Order of two Bloch levels at X in an orthorhombic lattice with space group Pnc2

A particle in the infinite continuum has H = −∇² + V, with

V = −0.1 C₁ + 0.2 C₂ − 0.2 C₃ + 0.1 C₄
C₁ = cos x
C₂ = sin x sin y
C₃ = cos y sin z
C₄ = sin 2z

The coordinates are the phases bᵢ·r of the cell's reciprocal basis, so ∇² = ∂x² + 0.75∂y² + 1.25∂z², with energies in units of ħ²b₁²/2m. Reciprocal vectors G = (h, j, l) have integer entries, and |G|² = h² + 0.75j² + 1.25l².

At Bloch vector k = (1/2, 0, 0), sector A is even under (x, y, z) → (x, −y + π, z + π), and odd under (−x, y + π, z + π). Sector B is even under (−x, y + π, z + π) and (x, −y + π, z + π). Bound their lowest levels, E_A and E_B, and Δ = E_B − E_A.

Bounds are rounded outwards (lower ones down, upper ones up). Percentages, and bounds on Δ for this V, come from the printed numbers.

Term by term V ≥ −(0.1×1 + 0.2×1 + 0.2×1 + 0.1×1) = −0.6, and subdividing the cell proves V ≥ v = −0.384.

Sector A has symmetrized waves of kinetic energy 0.25, 1, 2.25, …, of which ten are needed.

function | kinetic energy t | mean square
f₁ = sin(x/2) | 0.25 | 1/2
f₂ = cos(x/2) sin y | 1 | 1/4
f₃ = sin(3x/2) | 2.25 | 1/2
f₄ = sin(x/2) cos y sin z | 2.25 | 1/8
f₅ = cos(3x/2) sin y | 3 | 1/4
f₆ = sin(x/2) cos 2y | 3.25 | 1/4
f₇ = cos(x/2) sin 2y sin z | 4.5 | 1/8
f₈ = sin(3x/2) cos 2y | 5.25 | 1/4
f₉ = sin(x/2) sin 2z | 5.25 | 1/4
f₁₀ = cos(x/2) sin y sin 2z | 6 | 1/8

C₁f₁ = −(1/2) f₁ + (1/2) f₃
C₂f₁ = (1/2) f₂ − (1/2) f₅
C₃f₁ = f₄
C₄f₁ = f₉
Vf₁ = 0.05 f₁ + 0.1 f₂ − 0.05 f₃ − 0.2 f₄ − 0.1 f₅ + 0.1 f₉
C₁f₂ = (1/2) f₂ + (1/2) f₅
C₂f₂ = (1/4) f₁ + (1/4) f₃ − (1/4) f₆ − (1/4) f₈
C₃f₂ = (1/2) f₇
C₄f₂ = f₁₀
Vf₂ = 0.05 f₁ − 0.05 f₂ + 0.05 f₃ − 0.05 f₅ − 0.05 f₆ − 0.1 f₇ − 0.05 f₈ + 0.1 f₁₀

So f₁ has energy θ = 0.25 + 0.05 = 0.3, and squared couplings (after normalization) w₂ = 0.1²/2 = 0.005, w₃ = 0.05² = 0.0025, w₄ = 0.2²/4 = 0.01, w₅ = 0.1²/2 = 0.005 and w₉ = 0.1²/2 = 0.005. Orthogonal to f₁ and f₂, H ≥ t + v ≥ 2.25 − 0.384 = 1.866. So E = 0.2811 is a lower bound if the Schur complement of H − E on f₁ and f₂ is nonnegative. Each other function lowers that by at most the product of its couplings over t + v − E, which leaves 1/2 × [[a, b], [b, c]], with
a = 0.0189 − 0.0125/1.5849 − 0.005/2.3349 − 0.005/4.5849 ≥ 0.00778
c = 0.33445 − 0.0025/1.5849 − 0.00125/2.3349 − 0.00125/2.5849 − 0.0025/3.8349 − 0.00125/4.5849 − 0.0025/5.3349 ≥ 0.33046
|b| = |0.05 + 0.0025/1.5849 − 0.0025/2.3349| ≤ 0.05051
As a > 0 and ac ≥ b², E_A ≥ 0.2811. From above, f₁ + u f₂ has energy (0.3 + 0.1 u + 0.475 u²)/(1 + 0.5 u²), and u = −0.15 gives E_A ≤ 0.2924.

Sector B starts at t = 0.25, 1, 2.25, …, of which ten are needed.

function | t | mean square
g₁ = cos(x/2) | 0.25 | 1/2
g₂ = sin(x/2) sin y | 1 | 1/4
g₃ = cos(3x/2) | 2.25 | 1/2
g₄ = cos(x/2) cos y sin z | 2.25 | 1/8
g₅ = sin(3x/2) sin y | 3 | 1/4
g₆ = cos(x/2) cos 2y | 3.25 | 1/4
g₇ = sin(x/2) sin 2y sin z | 4.5 | 1/8
g₈ = cos(3x/2) cos 2y | 5.25 | 1/4
g₉ = cos(x/2) sin 2z | 5.25 | 1/4
g₁₀ = sin(x/2) sin y sin 2z | 6 | 1/8

C₁g₁ = (1/2) g₁ + (1/2) g₃
C₂g₁ = (1/2) g₂ + (1/2) g₅
C₃g₁ = g₄
C₄g₁ = g₉
Vg₁ = −0.05 g₁ + 0.1 g₂ − 0.05 g₃ − 0.2 g₄ + 0.1 g₅ + 0.1 g₉
C₁g₂ = −(1/2) g₂ + (1/2) g₅
C₂g₂ = (1/4) g₁ − (1/4) g₃ − (1/4) g₆ + (1/4) g₈
C₃g₂ = (1/2) g₇
C₄g₂ = g₁₀
Vg₂ = 0.05 g₁ + 0.05 g₂ − 0.05 g₃ − 0.05 g₅ − 0.05 g₆ − 0.1 g₇ + 0.05 g₈ + 0.1 g₁₀

Here θ = 0.25 − 0.05 = 0.2, and w₂ = 0.1²/2 = 0.005, w₃ = 0.05² = 0.0025, w₄ = 0.2²/4 = 0.01, w₅ = 0.1²/2 = 0.005 and w₉ = 0.1²/2 = 0.005. Keeping g₁ and g₂, with E = 0.1837 below 2.25 − 0.384:
a = 0.0163 − 0.0125/1.6823 − 0.005/2.4323 − 0.005/4.6823 ≥ 0.00574
c = 0.43315 − 0.0025/1.6823 − 0.00125/2.4323 − 0.00125/2.6823 − 0.0025/3.9323 − 0.00125/4.6823 − 0.0025/5.4323 ≥ 0.42932
|b| = |0.05 − 0.0025/1.6823 + 0.0025/2.4323| ≤ 0.04955
As a > 0 and ac ≥ b², E_B ≥ 0.1837. From above, g₁ + u g₂ has energy (0.2 + 0.1 u + 0.525 u²)/(1 + 0.5 u²), and u = −0.12 gives E_B ≤ 0.1942.

So far −0.1087 ≤ Δ ≤ −0.0869, which already puts B lower. Now let P project on a sector's n functions of least kinetic energy, listed above or not. Ritz's upper bound ignores the rest. Schur's lower bound keeps the couplings to them, but lowers V to −0.384 among them. Aronszajn's lowers W = V + 0.384 ≥ 0 to WP(PWP)⁻¹PW, and also bounds the second level, which Temple's inequality needs.

sector | n | Ritz (upper) | Schur | Aronszajn | Temple | (upper − best lower)/splitting | time
A | 1 | 0.300 | 0.274 | 0.275 | 0.219 | 26% | 4 ms
A | 5 | 0.2859 | 0.2828 | 0.2829 | 0.2716 | 3.1% | 3 ms
A | 11 | 0.2843 | 0.2831 | 0.2831 | 0.2765 | 1.2% | 4 ms
A | 25 | 0.2832204 | 0.2832182 | 0.2832182 | 0.2831901 | 0.0022% | 7 ms
A | 64 | 0.28321841 | 0.28321837 | 0.28321837 | 0.28321756 | 4.1×10⁻⁵% | 12 ms
B | 1 | 0.200 | 0.178 | 0.179 | 0.137 | 21% | 5 ms
B | 5 | 0.1883 | 0.1848 | 0.1849 | 0.1758 | 3.5% | 4 ms
B | 11 | 0.1863 | 0.1852 | 0.1852 | 0.1803 | 1.1% | 6 ms
B | 25 | 0.1852748 | 0.1852726 | 0.1852726 | 0.1852507 | 0.0022% | 6 ms
B | 64 | 0.18527278 | 0.18527274 | 0.18527274 | 0.18527215 | 4.1×10⁻⁵% | 13 ms

Hence −0.09794567 ≤ Δ ≤ −0.09794559, and B is lower. Among all the levels at this k (uncertified), E_A is band 2 and E_B is band 1.

First-order perturbation theory gives Δ = −0.1. Second order gives 0.3 − 0.005/0.75 − 0.0125/2 − 0.005/2.75 − 0.005/5 ≈ 0.28427 for A, which is provably too high, by about 1.1% of |Δ|. For B it gives 0.2 − 0.005/0.75 − 0.0125/2 − 0.005/2.75 − 0.005/5 ≈ 0.18427, which is provably too low, by about 1.0% of |Δ|.

With λV in place of V, second order predicts Δ ≈ −0.1 λ.

λ | predicted | certified Δ
−1 | 0.100 | [0.0979, 0.0980]
0.25 | −0.0250 | [−0.0250, −0.0249]
0.5 | −0.0500 | [−0.0498, −0.0497]
1 | −0.100 | [−0.0980, −0.0979]
2 | −0.200 | [−0.185, −0.184]
4 | −0.400 | [−0.301, −0.300]